Bose–Hubbard model on the hexagonal close-packed lattice at filling 1/3

Each site of the infinite hexagonal close-packed lattice holds any number of bosons, n = b†b. A site has 6 in-plane bonds and 6 interlayer bonds.
H = −Σ_in-plane K_ij − Σ_interlayer K_ij + Σ u_i, with K_ij = b_i†b_j + h.c. and u = 15n(n − 1).
Bound e, the lowest energy per site at mean density ⟨n⟩ = 1/3.

Bounds and percentage ranges are rounded outwards (lower ends down, upper ends up). Gaps and other percentages come from the printed numbers.

Anderson's bound writes H as a sum of overlapping cluster Hamiltonians h, each at least its lowest level. A chemical potential handles the density: replacing u by v = u + 12n shifts e by 4. Each h conserves N = Σ n, so small N can be diagonalized (levels at or near the minimum are rounded down, to certified floors). For the tail of large N, h is bounded by a sum of one-site floors, since ±K_ij ≤ n_i + n_j.
An in-plane bond has h = −K₁₂ + (1/12)(v₁ + v₂). On |1, 1⟩, |2, 0⟩ (symmetrized) it is [2, −2; −2, 9/2]. For N = 0…2 the lowest levels are 0, −0.0001, 0.892. For whole n the floor is 1.25n² − 1.25n ≥ 0 on each end, so h ≥ 0 for all N.
An interlayer bond has the same h as an in-plane bond.
So e ≥ −4 + 3 × (−0.0001) + 3 × (−0.0001) ≥ −4.001.

For the star of bonds around a site, let h be 0.52u + 3.86n at the centre, plus the mean of 0.24u + 1.76n − 3K over its 6 in-plane neighbours, plus the mean of 0.24u + 1.76n − 3K over its 6 interlayer neighbours. For N = 0…7 the lowest levels are 0, −0.409, −0.672, −0.83, −0.9038, −0.9037, −0.834, −0.698, and none is below −0.494 from there to N = 16. For whole n the floor is 7.8n² − 9.94n ≥ n − 3.14 on the centre, 0.6n² − (121/150)n ≥ n − 91/75 on each of 6 tips and 0.6n² − (121/150)n ≥ n − 91/75 on each of 6 tips, so h ≥ N − 17.7, which is at least −0.7 from N = 17 on. The stars add up to H with u replaced by u + 7.38n, so e ≥ −2.46 − 0.9038 ≥ −3.364.

Trial states bound e from above. The best Gutzwiller product of one-site states that was found has probabilities P(0), P(1), … ≈ 0.679, 0.309, 0.012, <0.001, … with |⟨b⟩| = 0.55. From its unrounded amplitudes, on-site energy 0.364 and hopping −3.573 give e ≤ −3.209. Products of clusters of 2 sites, holding 1/6 of the interlayer bonds, give −3.211. Those of 3 sites, holding 1/9 of the in-plane bonds and 2/9 of the interlayer bonds, give −3.213. Those of 4 sites, holding 1/4 of the in-plane bonds and 1/4 of the interlayer bonds, give −3.216.

In the table, a cluster's bonds first have equal weights within a class, each with its share of its ends. Then each u, n and bond gets its own weight. The chemical potential is optimized for every entry. Sectors up to the listed N are certified one by one, on symmetric states, which hold the lowest level by Perron–Frobenius. A 4-clique is four mutually bonded sites. Gaps from the reweighted bounds to −3.216 are relative to T = 3.57, the size of the hopping energy in the cluster product.
clusters | sites | N ≤ | states in the largest sector | e ≥ (equal) | e ≥ (reweighted) | gap | seconds
bonds | 2, 2 | 24 | 13 | −4.001 | −4.001 | 22% | 0.1
triangles | 3, 3, 3 | 4 | 9 | −4.001 | −4.001 | 22% | 0.1
4-cliques | 4 | 5 | 16 | −3.655 | −3.655 | 12% | 0.06
stars | 13 | 17 | 20062 | −3.367 | −3.364 | 4.1% | 6

Once averaged over the lattice's symmetries, a state has the same ⟨n⟩, ⟨u⟩ and ⟨K⟩ throughout each class, and reweighting exploits that. The optimum of the equally weighted stars has these uncertified averages:
part | averages | its best share of the class's u or K
α: 1 site of degree 12 | ⟨n⟩ = 0.35, ⟨u⟩ = 0.322 | 0.52
β: 6 sites of degree 1 | ⟨n⟩ = 0.32, ⟨u⟩ = 0.269 | 0.24
γ: 6 sites of degree 1 | ⟨n⟩ = 0.32, ⟨u⟩ = 0.269 | 0.24
6 in-plane bonds α–β | ⟨K⟩ = 0.61 | 1.00
6 interlayer bonds α–γ | ⟨K⟩ = 0.61 | 1.00
After reweighting, ⟨u⟩ = 0.298 on sites, ⟨K⟩ = 0.61 on in-plane bonds and ⟨K⟩ = 0.61 on interlayer bonds. Leaving the weights of n or of u unoptimized gives −3.366 or −3.364. With all weights free, also making equivalent sites agree on every P(n) up to n = 4 adds nothing visible. At the reweighted optimum (−3.364) the 13-site cluster has N = 4 and 5 with weights 0.67 and 0.33, and P(n) ≈ 0.676, 0.314, 0.010, <0.001, … on a site of degree 12, against 0.678, 0.310, 0.012, <0.001, … in the cluster product. Thus −3.364 ≤ e ≤ −3.216, and the Gutzwiller bound is too high by 0.19% to 4.4% of T.

With the hopping scaled by s, using reweighted 4-cliques:
s | e ≥ | Gutzwiller e ≤ | its largest |⟨b⟩|
1/4 | −0.863 | −0.709 | 0.50
1/2 | −1.769 | −1.492 | 0.52
3/4 | −2.703 | −2.331 | 0.54
5/4 | −4.618 | −4.114 | 0.55
3/2 | −5.590 | −5.039 | 0.56
2 | −7.549 | −6.926 | 0.56
As e is concave in s, the true hopping energy at s = 1 is at least (−7.549 + 3.216)/1 = −4.333 and at most (−3.216 + 0.863)/0.75 < −3.137.